Exactly solvable pieces for the SU(4) Heisenberg model on the pendant-spin hexaboride net, J = (1, 1, 1)

SU(4) spins, each with four colours, sit on the infinite hexaboride net with one extra site hanging from every site. Its 3D cell has twelve sites (A1 to A6, B1 to B6), and A5(1,0,0) is A5 shifted by (1,0,0) cells. Each cell's 21 bonds form three symmetry classes:
class 1, J₁ = 1: A1–A2, A1–A3, A1–A4, A1–A6, A2–A3, A2–A4, A2–A5, A3–A5, A3–A6, A4–A5, A4–A6, A5–A6 (making octahedra)
class 2, J₂ = 1: A1–A5(1,0,0), A2–A6(0,−1,0), A3–A4(0,0,−1) (making dimers)
class 3, J₃ = 1: A1–B1, A2–B2, A3–B6, A4–B5, A5–B4, A6–B3 (to the pendant sites, making dimers)
H = Σ J Pᵢⱼ counts each bond once, and Pᵢⱼ swaps two sites' colours. Bound the ground-state energy per site, e.

Decimal bounds are rounded outwards (lower ones down, upper ones up). Gaps and percentages come from the printed numbers.

Let pₖ be the mean of ⟨P⟩ over class k. The classes have 1, 1/4 and 1/2 bonds per site, so e = p₁ + (1/4)p₂ + (1/2)p₃. An operator inequality on a small piece, averaged over its symmetry copies, constrains p₁, p₂ and p₃ in any state. Minimizing e under such constraints gives a lower bound. A piece's sites are numbered as listed. The sum C of all swaps within a set equals Σ (column − row) over the boxes of its Young diagram, which has at most four rows, and subsets' diagrams combine by the Littlewood–Richardson rule. Diagrams are given by row lengths, in the order of the C terms.

Single bonds allow −1 ≤ p₁, p₂, p₃ ≤ 1, so e ≥ −7/4, with the optimum p = (−1, −1, −1).

Stars.
(a) On the six-arm star {A1, A2, A3, A4, A6, B1, A5(1,0,0)}, P₁₂+P₁₃+P₁₄+P₁₅+P₁₆+P₁₇ = C(1…7) − C(2…7) has minimum −3, at [2³,1] [2³] (C = −6, −3), [3,2,1,1] [3,2,1] (C = −3, 0) and [4,1³] [4,1,1] (C = 0, 3), and next −2. Its bonds 1–2, 1–3, 1–4, 1–5 (class 1), 1–7 (class 2) and 1–6 (class 3) give 4p₁ + p₂ + p₃ ≥ −3, which the last optimum's −6 violates.
By p₃ ≥ −1 and (a), e = (1/4)p₃ + (1/4)(4p₁ + p₂ + p₃) ≥ −1/4 − 3/4 = −1, now at p = (−1/2, 0, −1).

Simplices gain nothing, as p = (−1/2, 0, −1) still satisfies the one inequality kept for these pieces: 3p₁ ≥ −3, from equal weights on the triangle {A1, A2, A4}.

Complete multipartite pieces.
(b) On the complete bipartite graph of 2 + 4 sites {A1, A5, A2, A3, A4, A6}, P₁₃+P₁₄+P₁₅+P₁₆+P₂₃+P₂₄+P₂₅+P₂₆ = C(1…6) − C(3…6) − C(1,2) has minimum −4, at [2,2,1,1] [2,2] [1,1] (C = −5, 0, −1), [3,1³] [3,1] [1,1] (C = −3, 2, −1), [2,2,1,1] [2,1,1] [2] (C = −5, −2, 1) and others, and next −3. Its eight bonds of class 1 give 8p₁ ≥ −4, which the last optimum's −4 just meets.
They gain nothing, as p = (−1/2, 0, −1) still satisfies the one inequality kept for these pieces.

Pieces with weighted inner bonds.
(c) On the 7-site piece {A1, B1, A5(1,0,0), A2, A6, A3, A4}, P₁₂+P₁₃+P₁₄+P₁₅+P₁₆+P₁₇+P₄₆+P₄₇+P₅₆+P₅₇ = C(1…7) − C(2…7) + C(4…7) − C(6,7) − C(4,5) has minimum −5, at [2³,1] [2,2,1,1] [1⁴] [1,1] [1,1] (C = −6, −5, −6, −1, −1), [2³,1] [2³] [2,1,1] [2] [1,1] (C = −6, −3, −2, 1, −1), [3,2,1,1] [3,2,1] [2,1,1] [2] [1,1] (C = −3, 0, −2, 1, −1) and others, and next −4. Its bonds 1–4, 1–5, 1–6, 1–7, 4–6, 4–7, 5–6, 5–7 (class 1), 1–3 (class 2) and 1–2 (class 3) give 8p₁ + p₂ + p₃ ≥ −5, which the last optimum's −5 just meets.
They gain nothing, as p = (−1/2, 0, −1) still satisfies all 26 inequalities kept for these pieces. The others aren't listed here.

Trial states give upper bounds.
A group of n sites, antisymmetrized in n colours, has P = −1 inside. Between groups of n and m sites with s colours in common, ⟨P⟩ = s/(nm).
Colour {A1, A4, B1, B5} with 1,2,3,4, {A2, A3, A5, A6} with 1,2,3,4, {B2} with 1, {B3} with 1, {B4} with 1 and {B6} with 1, and repeat in every cell. Then p₁ = (6 × (−1) + 6 × 1/4)/12 = −3/8, p₂ = 1/4 and p₃ = (2 × (−1) + 4 × 1/4)/6 = −1/6, so e ≤ −19/48 < −0.3958.
Random colours have e = 7/16, and the trial state gains 5/6 on that.

Each row keeps the pieces above it, except in the last column. Gaps run from the exact fractions above to the −19/48 of the trial state, relative to that gain.
pieces added | inequalities kept for these pieces (the strongest for each left side) | e ≥ | gap | e ≥ from these and single bonds
single bonds | 6 | −1.7500 | 163% | −1.7500
stars | 13 | −1.0000 | 73% | −1.0000
simplices | 1 | −1.0000 | 73% | −1.7500
complete multipartite pieces | 1 | −1.0000 | 73% | −1.2500
pieces with weighted inner bonds | 26 | −1.0000 | 73% | −1.1250
The last column also rests on:
  for complete multipartite pieces, e = (1/4)p₂ + (1/2)p₃ + (1/8)(8p₁) ≥ −1/4 − 1/2 − 1/2 = −5/4
  for pieces with weighted inner bonds, e = (1/8)p₂ + (3/8)p₃ + (1/8)(8p₁ + p₂ + p₃) ≥ −1/8 − 3/8 − 5/8 = −9/8
Of the inequalities kept in all rows together, 37 aren't printed above, as no bound in the table needs them.

So −1.0000 ≤ e ≤ −0.3958. The trial state leaves slack 5/6 in p₃ ≥ −1 and 19/12 in (a). Multiplied by 1/4 and 1/4, that is 34% and 66% of the gap of 29/48. With e ≤ −19/48, single bonds and the lettered inequalities force −0.500 ≤ p₁ ≤ 0.355; p₃ ≤ 0.709.

Varying J₂ alone needs no new inequality. The bound is then a broken line:
J₂ | optimal p | e ≥
0 to 1 | (−1/2, 0, −1) | −1
1 to 2 | (−1/4, −1, −1) | −3/4 − (1/4)J₂